Searching for the best lower bound from a fixed number of operators: 6 electrons in 5 orbitals of the molecule C=CN=C=O

The molecule C₃H₃NO (SMILES C=CN=C=O, with its heavy atoms numbered from the left). It lies in the xy plane. Bond lengths in Å: N–C4 1.19; C4–O 1.16. We keep 6 electrons in 5 localized RHF/6-31G orbitals, and freeze the other 30. Filled in the mean field: 1 = π(C4–O), 2 = π(N–C4), 3 = πz(N–C4). Empty: 4 = πz*(N–C4–O), 5 = π*(N–C4–O).

Let a_p and b_p remove an up and a down electron from orbital p, and E_pq = a_p†a_q + b_p†b_q. Then H = Σ h_pq E_pq + ½ Σ (pq|rs) (E_pq E_rs − δ_qr E_ps) is defined by these rounded integrals, with h_pq = h_qp and (pq|rs) = (qp|rs) = (rs|pq). Any others are set to zero. That can drop small repulsion integrals, apart from their mean field, which we add to h. With that and the rounding, this H is only a model of the active space. Energies are in millihartree.
h11 = −2330, h22 = −2689, h33 = −2657, h44 = −2199, h55 = −2156, h12 = −89, h15 = 122, h25 = −104, h34 = −93
(11|11) = 655, (11|22) = 275, (11|33) = 274, (11|44) = 425, (11|55) = 467, (22|22) = 598, (22|33) = 518, (22|44) = 428, (22|55) = 449, (33|33) = 556, (33|44) = 456, (33|55) = 423, (44|44) = 522, (44|55) = 490, (55|55) = 541
(12|12) = 13, (13|13) = 2, (14|14) = 10, (15|15) = 113, (23|23) = 30, (24|24) = 16, (25|25) = 102, (34|34) = 113, (35|35) = 11, (45|45) = 21
(11|12) = −5, (11|15) = 124, (11|25) = −76, (11|34) = −73, (22|12) = −5, (22|15) = −73, (22|25) = 103, (22|34) = 82, (33|12) = 2, (33|15) = −65, (33|25) = 67, (33|34) = 83, (44|12) = 17, (44|15) = −27, (44|25) = −21, (44|34) = −34, (55|12) = 20, (55|15) = −31, (55|25) = −32, (55|34) = −36
(12|15) = −26, (12|25) = −26, (12|34) = −21, (13|14) = −3, (13|24) = −3, (13|35) = −3, (13|45) = 3, (14|23) = −4, (14|24) = 2, (14|35) = 2, (14|45) = −4, (15|25) = −4, (15|34) = −3, (23|24) = 12, (23|35) = 8, (23|45) = 14, (24|35) = 11, (25|34) = 83, (35|45) = −4

E₀ is the lowest energy of this finite-basis H for 6 electrons with total spin 0. ⟨H⟩ is linear in the moments γ_pq = ⟨E_pq⟩ and Γ(pq|rs) = ⟨E_pq E_rs⟩ − δ_qr γ_ps, the spin-free one- and two-electron reduced density matrices (RDMs). As H is real, we can take the state to be real, with γ_pq = γ_qp and Γ(pq|rs) = Γ(rs|pq) = Γ(qp|sr). Minimizing ⟨H⟩ over all values of the moments that meet a chosen set of necessary conditions is a semidefinite program, and gives a lower bound (the variational 2-RDM method, or bootstrap).

Our operators are the excitations E_pq, the triplet excitations M_pq = √6 b_p†a_q, the singlet pairs S_pq = b_q a_p + b_p a_q, the triplet pairs T_pq = √6 a_q a_p, the hole pairs S† and T†, and c_p = √2 a_p and c†. The square roots only clear fractions. Averaging a state over all directions of its spin leaves γ and Γ unchanged, so we always do so, for trial states too. Then γ and Γ determine the averages of our operators' products. Normal ordering gives
⟨E_pq†E_rs⟩ = δ_pr γ_qs + Γ(qp|rs)
⟨S_pq†S_rs⟩ = Γ(pr|qs) + Γ(ps|qr)

The N-representability conditions that we impose are:
- Sum rules, two for the number of electrons and one for the total spin: Σ γ_pp = 6, Σ_r Γ(pq|rr) = 5γ_pq and Σ_r Γ(pr|rq) = −γ_pq.
- Box bounds: 0 ≤ γ_pp ≤ 2, 0 ≤ Γ(pp|qq) ≤ 4, and any other γ is within ±1 and Γ within ±2.
- ⟨A†A⟩ ≥ 0 for each single operator A above.
- The square O†O has ⟨O†O⟩ ≥ 0 for every real combination O of the operators in a chosen basis, so that their moment matrix ⟨A†B⟩ is positive semidefinite. It has a block for each type of operator, and the constant 1 counts as type E. Complete blocks give the P (S, T), Q (S†, T†) and G (E, M) conditions.

This H is small enough to diagonalize, so we do that first. To make a trial state, we take the main kets of the exact lowest state, and optimize and round their amplitudes. This trial state, which we don't normalize, gives an upper bound. In its kets, pq creates the singlet pair a_p†b_q† + a_q†b_p†, and pp creates a_p†b_p†.
ψ = 500|11 22 33⟩ − 46|11 22 44⟩ − 43|22 33 55⟩ − 38|11 33 55⟩ − 25|11 25 34⟩ − 11|11 22 34⟩ − 9|11 25 33⟩ − 8|11 25 44⟩ − 8|11 34 55⟩ − 8|15 22 33⟩ − 7|12 33 55⟩ + 6|11 23 45⟩ − 6|11 33 44⟩ + 5|22 44 55⟩ + 4|15 22 34⟩ + 4|15 22 44⟩ + 4|22 34 55⟩ − 3|12 34 55⟩
Its energy is U ≈ −9410.837, and its correlation energy, counted from its first ket, is 46. The orbitals hold 1.98, 1.97, 1.97, 0.03 and 0.04 electrons, each rounded separately. By the gap we mean U minus the lower bound, and by a gain or loss a rise or fall of the lower bound. We also solve with complete blocks beforehand, and use that bound and E₀ to judge our progress and decide when to stop.

We start with the operators that come nearest to annihilating ψ, those whose ⟨A†A⟩ in ψ is under 0.2 times its average over all states with this number and spin:
Block E: all but the constant, E11, E22, E33, E41, E42, E43, E51, E52 and E53
Block M: all but M41, M42, M43, M51, M52 and M53
Block S: all but S11, S12, S13, S22, S23 and S33
Block S†: all but S44†, S45† and S55†
Block T: all but T12, T13 and T23
Block T†: all but T45†
Block c: c4, c5
Block c†: c1†, c2†, c3†
The bound is then −10521.

We may add 7 operators, and want the smallest gap. We first choose them greedily. At each step we look for single operators or small groups that would rule out the current minimizer, and shortlist them, mainly by cheap estimates that use ψ. We try each candidate by solving again, and keep the one that raises the bound most per operator. Those that we show or work through are picked afterwards: the winner, and a sample that favours large gains and violations. Choices are made before rounding, and ties or very near ties are broken arbitrarily. Gains, losses and computed bounds follow from the rounded gaps, so a very small gain or loss shows as zero. Moments, matrix entries, weights and other diagnostics are each rounded from unrounded values, so they can disagree in the last digits, or show as zero when small. Numbers are computed in floating point unless they are called proved. Proved bounds are rounded outwards, and the windows between them come from the printed numbers, as do percentages. By the minimizer we mean the optimal moments, taken near their analytic centre if they aren't unique.

In tables, O combines the new operators, and perhaps some already in the basis, so that its square has a negative average at the minimizer.

Steps 1 and 2, showing only what we keep:
step | gap | add | O | ⟨O†O⟩ | in ψ | gain
1 | 1110 | E43 | E15 − E25 − E43 | −6.0 | 1.6 | 509
2 | 601 | S55† | S11† + S22† + S55† | −12 | 2.7 | 435

The dual solution is a certificate: it writes ⟨H⟩ as the bound plus nonnegative terms, such as weighted squares. A term's slack is its value in ψ, so the slacks add up to the gap and show where the bound, or ψ, falls short. In a tight certificate, an operator's square can therefore have a large weight only if the operator nearly annihilates ψ. A certificate's split into squares isn't unique, so squares that we quote in different places can come from different splits.

Step 3. The gap is 166.1. We try 31 candidates.
The off-diagonal moments that lower the minimizer's energy most, relative to ψ, are Γ(25|34) = −0.51 (−0.21 in ψ; coefficient 166 in ⟨H⟩, counting every term with this moment), Γ(25|33) = −0.43 (−0.06 in ψ; coefficient 134 in ⟨H⟩) and Γ(22|25) = −0.25 (−0.03 in ψ; coefficient 206 in ⟨H⟩).
As a check, we then solve for each operator not yet in block E, with these gains: the constant → 3.8; E11 → 3.3; E22 → 4.0; E33 → 4.1; E41 → 34.4; E42 → 80.4; E51 → 0.5; E52 → 27.8; E53 → 49.7.
And for each not yet in block M: M41 → 33.4; M42 → 87.6; M43 → 56.7; M51 → 8.1; M52 → 48.1; M53 → 58.8.
And for each not yet in block S: S11 → 19.0; S12 → 7.7; S13 → 7.0; S22 → 30.8; S23 → 47.9; S33 → 2.4.
And for each not yet in block S†: S44† → 64.5; S45† → 59.9.
And for each not yet in block T: T12 → 0.0; T13 → 5.9; T23 → 19.4.
And for each not yet in block T†: T45† → 37.7.
The best of these is also the best of our candidates. We keep M42, which moves an electron from π(N–C4) to πz*(N–C4–O) and flips its spin. The new certificate has M42 in the square of M35 + 0.24 M24 − 0.17 M42 + 0.13 M31 + …, with weight 66, and its cross terms with M42 supply all of the coefficient 22 of Γ(24|35) in ⟨H⟩.

Step 4. The gap is 78.5. We try 24 candidates, and show 7.
Terms with most slack, taking at most one from each block: the square of E25 + 0.94 E34 + 0.42 E43 − 0.3 E55 + … with weight 145 has 25; 10(2 + Γ(14|14)) has 20.
Off the diagonal, the energy is lowered most by Γ(22|34) = −0.33 (−0.07 in ψ; coefficient 164 in ⟨H⟩), Γ(34|34) = −0.46 (−0.18 in ψ; coefficient 113 in ⟨H⟩), Γ(25|34) = −0.38 (−0.21 in ψ; coefficient 166 in ⟨H⟩) and Γ(25|33) = −0.26 (−0.06 in ψ; coefficient 134 in ⟨H⟩).
The minimizer has Γ(14|35) = −2 (−0.01 in ψ; coefficient 4 in ⟨H⟩), Γ(11|33) = 3.82, Γ(13|31) = −1.91, Γ(15|34) = 0.07, Γ(44|55) = 0.08 and Γ(45|54) = −0.03. For O = S45 + 0.6 S13,
⟨O†O⟩ = [Γ(44|55) + Γ(45|54)] + 0.36[Γ(11|33) + Γ(13|31)] + 1.2[Γ(14|35) + Γ(15|34)] = 0.05 + 0.69 − 2.32 = −1.58, against 0.73 in ψ.
Adding S13 gains 6.6.
Other candidates:
add | O | ⟨O†O⟩ | in ψ | gain
E41 | E14 + 0.6 E41 | −1.7 | 0.70 | 26.5
M41 | M14 − 0.6 M41 | −5.1 | 2.1 | 26.5
S11 | S44 + 0.6 S11 | −3.4 | 1.5 | 19.1
S44† | S11† + 0.6 S44† | −3.4 | 1.4 | 28.1
S45† | S13† + 0.6 S45† | −1.6 | 0.72 | 11.3
T45† | T13† + 0.3 T45† | −0.68 | 0.50 | 6.5
We keep S44†, which puts a singlet pair into πz*(N–C4–O). To see why S33† and S44† go together, note that S33†|11 22 44⟩ = S44†|11 22 33⟩. These kets have amplitudes −46 and 500 in ψ, so they cancel in S33† + 0.092 S44†. Its square averages to 0.0029 in ψ, against 0.035 for S33† alone. The new certificate has S44† in the square of S33† + 0.25 S22† + 0.19 S11† + 0.15 S44† + …, with weight 88, and its cross terms with S44† supply all of the coefficient 10 of Γ(14|14) in ⟨H⟩.

If a square averages to −v at the minimizer, forcing it up to zero should raise the bound by about kv²/2, where k is its stiffness. A new operator often gains more than that, since it allows other squares too. One extra solve gives the stiffness of every square: 1/k = gᵀ(∇²Φ)⁻¹g, where g is the gradient of that average with respect to the independent moments, and Φ = −μ Σ log det is the interior-point solver's barrier, summed over the blocks and scalar inequalities, at the central path's point with μ = gap/200. These estimates can be a poor guide, so we leave them out at steps where box bounds account for much of the gap, and out of a step's table, or its set of worked examples, if that has an estimate far above the gap.

Step 5. The gap is 50.4. We try 23 candidates, and show 8.
Terms with most slack: the square of E25 + 0.5 E34 + 0.3 E43 − 0.3 E55 + … with weight 202 has 17; the square of S22† + 0.85 S11† + 0.3 S55† + 0.22 S33† + … with weight 90 has 8.
Off the diagonal, the energy is lowered most by Γ(25|34) = −0.43 (−0.21 in ψ; coefficient 166 in ⟨H⟩), Γ(25|33) = −0.31 (−0.06 in ψ; coefficient 134 in ⟨H⟩), Γ(22|34) = −0.26 (−0.07 in ψ; coefficient 164 in ⟨H⟩) and Γ(22|25) = −0.17 (−0.03 in ψ; coefficient 206 in ⟨H⟩).
The minimizer has Γ(14|35) = −2 (−0.01 in ψ; coefficient 4 in ⟨H⟩), γ33 = 1.95, γ44 = 0.06, Γ(14|41) = −0.04 and Γ(35|53) = −0.09. For O = E14 + 0.6 E53,
⟨O†O⟩ = [γ44 + Γ(14|41)] + 0.36[γ33 + Γ(35|53)] + 1.2Γ(14|35) = 0.02 + 0.67 − 2.40 = −1.71, against 0.68 in ψ.
Adding E53 would give the enlarged matrix the lowest eigenvalue −1.3, whose eigenvector's square has stiffness 77, which suggests a gain of 65, except that a gain can't exceed the gap. It gains 7.2.
Other candidates:
add | lowest eigenvector of the enlarged matrix | eigenvalue −v | eigenvector's square in ψ | k | kv²/2 | gain
E22 | 0.7 E25 + 0.6 E34 + 0.3 E43 + 0.1 E22 + … | −0.056 | 0.10 | 1100 | 1.7 | 4.6
E52 | 0.7 E34 + 0.6 E25 + 0.3 E52 + 0.2 E43 + … | −0.13 | 0.058 | 2200 | 19 | 20.2
M43 | 0.9 M15 − 0.5 M43 + 0.2 M34 + 0.07 M25 + … | −2.0 | 1.2 | 22 | 44 | 9.0
M51 | 0.9 M34 − 0.5 M51 + 0.2 M15 + 0.08 M21 + … | −2.0 | 1.2 | 22 | 44 | 8.2
S13 | 0.8 S45 + 0.5 S13 + 0.04 S14 + … | −1.2 | 0.57 | 59 | 42 | 6.7
S23 | S45 + 0.2 S23 + 0.2 S35 + 0.1 S14 + … | −0.020 | 0.034 | 360 | 0.1 | 0.2
S45† | 0.8 S13† + 0.5 S45† + 0.2 S23† − 0.07 S24† + … | −1.2 | 0.54 | 61 | 44 | 10.1
We keep E52, which moves an electron from π(N–C4) to π*(N–C4–O). Note that E34|11 25 34⟩ = 2 E52|11 22 33⟩ and E34|11 23 45⟩ = −E52|11 22 33⟩. In ψ, |11 25 34⟩, |11 23 45⟩ and |11 22 33⟩ have amplitudes −25, 6 and 500, so they cancel in E34 + 0.11 E52. Its square averages to 0.023 in ψ, against 0.046 for E34 alone. The new certificate has E52 in the square of E25 + 0.89 E34 + 0.25 E43 + 0.23 E52 + …, with weight 135, and its cross terms with E52 supply 55 of the coefficient 166 of Γ(25|34) in ⟨H⟩.

Step 6. The gap is 30.2. We try 20 candidates.
Slack in each block or other part of the certificate, leaving out any that rounds to zero: box bounds 8.0, E 4.3, M 6.7, S† 6.5, T† 4.7.
As a check, we then solve for each operator not yet in block E, with these gains: the constant → 3.6; E11 → 3.1; E22 → 4.0; E33 → 3.8; E41 → 7.2; E42 → 1.2; E51 → 0.7; E53 → 9.4.
And for each not yet in block M: M41 → 8.2; M43 → 11.3; M51 → 8.3; M52 → 2.9; M53 → 11.0.
And for each not yet in block S: S11 → 0.1; S12 → 0.0; S13 → 6.9; S22 → 0.0; S23 → 1.8; S33 → 0.1.
And for each not yet in block S†: S45† → 13.0.
And for each not yet in block T: T12 → 0.0; T13 → 4.9; T23 → 0.0.
And for each not yet in block T†: T45† → 6.8.
The best of these is also the best of our candidates. We keep S45†, which puts a singlet pair into πz*(N–C4–O) and π*(N–C4–O). Note that S23†|11 25 34⟩ = S45†|11 22 33⟩ and S23†|11 23 45⟩ = −2 S45†|11 22 33⟩. In ψ, |11 25 34⟩, |11 23 45⟩ and |11 22 33⟩ have amplitudes −25, 6 and 500, so they cancel in S23† + 0.074 S45†. Its square averages to 0.0013 in ψ, against 0.012 for S23† alone. The new certificate has S45† in the square of S23† − 0.21 S14† + 0.19 S13† + 0.07 S45† + …, with weight 150, and its cross terms with S45† supply 21 of the coefficient 22 of Γ(24|35) in ⟨H⟩.

Step 7. The gap is 17.21. We try 16 candidates, and show 9.
Slack by part: E 6.4, M 2.1, S† 5.1, T† 3.6.
Terms with most slack: the square of E34 + 0.97 E25 + 0.27 E43 + 0.26 E52 + … with weight 135 has 5.8; the square of S11† − 0.77 S34† − 0.64 S25† + 0.4 S33† + … with weight 36 has 3.8; the square of T23† − 0.3 T35† + 0.2 T24† + … with weight 149 has 2.2.
The minimizer has Γ(25|55) = 0.022 (0.006 in ψ; coefficient −64 in ⟨H⟩). For A = S55, B = S25, C = S44 and D = S11,
⟨A†A⟩ = 2Γ(55|55) = 0.0655
⟨A†B⟩ = 2Γ(25|55) = 0.0441, ⟨B†B⟩ = Γ(22|55) + Γ(25|52) = 0.065
⟨A†C⟩ = 2Γ(45|45) = −0.0137, ⟨B†C⟩ = 2Γ(24|54) = 0.010, ⟨C†C⟩ = 2Γ(44|44) = 0.074
⟨A†D⟩ = 2Γ(15|15) = −0.394, ⟨B†D⟩ = 2Γ(12|15) = −0.043, ⟨C†D⟩ = 2Γ(14|14) = −0.032, ⟨D†D⟩ = 2Γ(11|11) = 3.95
So O = A − 0.6B + 0.3C + 0.1D has ⟨O†O⟩ = −0.0052, against 0.035 in ψ.
Adding S11 would give eigenvalue −0.011 and stiffness 670, so we expect 0.04. It gains 0.06.
Other candidates:
add | eigenvector | −v | in ψ | k | kv²/2 | gain
1 | 0.6 E34 + 0.6 E25 + 0.2 E43 + 0.3 + … | −0.11 | 0.086 | 740 | 4.5 | 7.49
E11 | 0.7 E34 + 0.6 E25 + 0.2 E43 + 0.2 E11 + … | −0.11 | 0.10 | 570 | 3.4 | 6.98
E22 | 0.7 E34 + 0.6 E25 + 0.2 E43 + 0.2 E22 + … | −0.13 | 0.11 | 500 | 4.2 | 7.72
E33 | 0.7 E34 + 0.7 E25 + 0.2 E52 + 0.2 E33 + … | −0.13 | 0.11 | 480 | 4.1 | 7.73
E42 | 0.8 E35 − 0.4 E45 − 0.3 E32 − 0.07 E42 + … | −0.0040 | 0.0072 | 5900 | 0.05 | 0.11
E51 | 0.8 E15 + 0.4 E12 − 0.2 E25 + 0.1 E51 + … | −0.012 | 0.0054 | 7400 | 0.53 | 0.91
M53 | 0.6 M24 + 0.5 M35 + 0.3 M45 − 0.08 M53 + … | −0.0080 | 0.024 | 690 | 0.02 | 0.06
T45† | 0.9 T23† − 0.4 T14† + 0.3 T13† − 0.08 T45† + … | −0.017 | 0.013 | 2400 | 0.35 | 0.76
We keep E33, which counts the electrons in πz(N–C4).

With 7 operators added, the bound is −9420.32 and the gap is 9.48.

Later choices can make earlier ones redundant, so we next try swaps. We take out each of the added operators in turn, try up to 20 likely others in its place, and list the best of them. For up to seven rounds we make the best swap, unless it gains very little. After the first round, a table may show only the best swap and a random sample of the others.

Swap 1. The gap is 9.48.
Slack by part: E 3.2, M 0.4, S† 2.5, T† 3.4.
take out | gap without it | put in | gap then
E33 | 17.21 | E22 | 9.49
E43 | 60.7 | T45† | 34.0
E52 | 35.8 | T45† | 27.22
M42 | 9.48 | E11 | 6.54
S44† | 39.9 | S11 | 21.11
S45† | 26.37 | M53 | 13.40
S55† | 249.4 | M51 | 44.3
We swap M42 for E11.

Swap 2. The gap is 6.54.
Terms with most slack: the square of E34 + 0.85 E25 + 0.28 E33 − 0.25 E11 + … with weight 192 has 1.7; the square of T23† + 0.34 T24† + 0.19 T14† + 0.09 T13† + … with weight 108 has 1.3; the square of S11† + 0.61 S33† + 0.58 S22† + 0.17 S25† + … with weight 96 has 0.9.
take out | gap without it | put in | gap then
E11 | 9.48 | T45† | 7.63
E33 | 10.23 | 1 | 5.99
E52 | 34.2 | T45† | 26.02
S44† | 73.0 | E42 | 34.8
S55† | 248.8 | M51 | 40.0
We swap E33 for the constant.

Swap 3. The gap is 5.99.
Slack by part: E 1.8, M 1.2, S† 1.5, T† 1.5.
take out | gap without it | put in | gap then
1 | 10.23 | E33 | 6.54
E11 | 9.72 | T45† | 7.91
E43 | 57.7 | T45† | 30.8
E52 | 32.8 | T45† | 25.10
S44† | 72.8 | E42 | 34.4
S45† | 61.9 | M43 | 11.32
S55† | 248.3 | M51 | 37.8
These swaps would gain very little, if anything, so we stop.

A greedy search favours the blocks that it has already opened. So for each block that lacks more than 5 operators at the start, we also try filling it first, and using the others only once it stops gaining. In both stages we undo any last steps that gain little per operator. These are the operators picked, with the gap after each:
Block E first: E43 → 601; E52 → 380; E51 → 183.3; E42 → 105.0; E53 → 75.0; E41 → 58.0; S55† → 27.33.
Block M first: M43 → 826; M42 → 575; M52 → 366; M51 → 181.7; M53 → 119.1; M41 → 100.5; E43 → 57.3.
Block S first: S33 → 879; S11 → 655; S22 → 432; S23 → 348; S12 → 324; E43 → 75.9; E52 → 46.5.
We also try a beam search, with a tighter shortlist. It extends each basis by only its most promising candidates, and keeps the best four such bases of each size, counting those with equal gaps as one. It picks these, with the gap after each: E43 → 601; S55† → 166.1; S44† → 101.6; S45† → 40.7; E52 → 17.29; the constant → 9.72; E11 → 5.99.

We can also work downwards, by completing blocks and then repeatedly dropping the new operators that the certificate needs least, until few enough are left:
blocks completed | new operators | gap with them all | left after pruning | gap
all | 34 | 2.292 | 1, E33, E43, E52, S44†, S45†, S55† | 8.10
We also try completing block E, but even that doesn't beat the greedy choice, so we don't prune it.

The best choice that we kept is the constant, E11, E43, E52, S44†, S45† and S55†, with a gap of 5.99 against the greedy 9.48. It has 5 operators in common with the greedy choice.

Completing every block, which gives all of P, Q and G, would leave a gap of 2.292. Adding the T1 and T2 conditions as well, ⟨O†O + OO†⟩ ≥ 0 for every cubic O, would leave 0.257.

The sum-of-squares certificate for the conditions that we chose, rounded to rational numbers and verified in exact arithmetic, proves E₀ ≥ −9416.83. These are some of its main squares:
weight | operator | slack
272 | S11† + 0.11 S15† + 0.1 S55† − 0.08 S25† + … | 0.4
214 | E34 + 0.64 E25 − 0.39 E11 + 0.84 + … | 1.0
160 | M55 + 0.98 M22 + 0.88 M33 + 0.88 M44 + … | 0.1
107 | S22† + 0.32 S25† + 0.08 S55† + 0.08 S33† + … | 0.2
94 | S33† + 0.26 S34† + 0.1 S44† + 0.04 S25† + … | 0.3
91 | E25 − 0.4 E11 − 0.36 E15 + 0.81 + … | 0.6
Note that S11†|22 33 55⟩ = S55†|11 22 33⟩. These kets have amplitudes −43 and 500 in ψ, so they cancel in S11† + 0.086 S55†. Its square averages to 0.00031 in ψ, against 0.029 for S11† alone.

With the trial state, we have proved −9416.83 ≤ E₀ ≤ −9410.83, a window of 6.00, or 13% of ψ's correlation energy. Our earlier diagonalization gave E₀ ≈ −9411.07, so the lower bound is off by 5.76 and the upper by 0.24.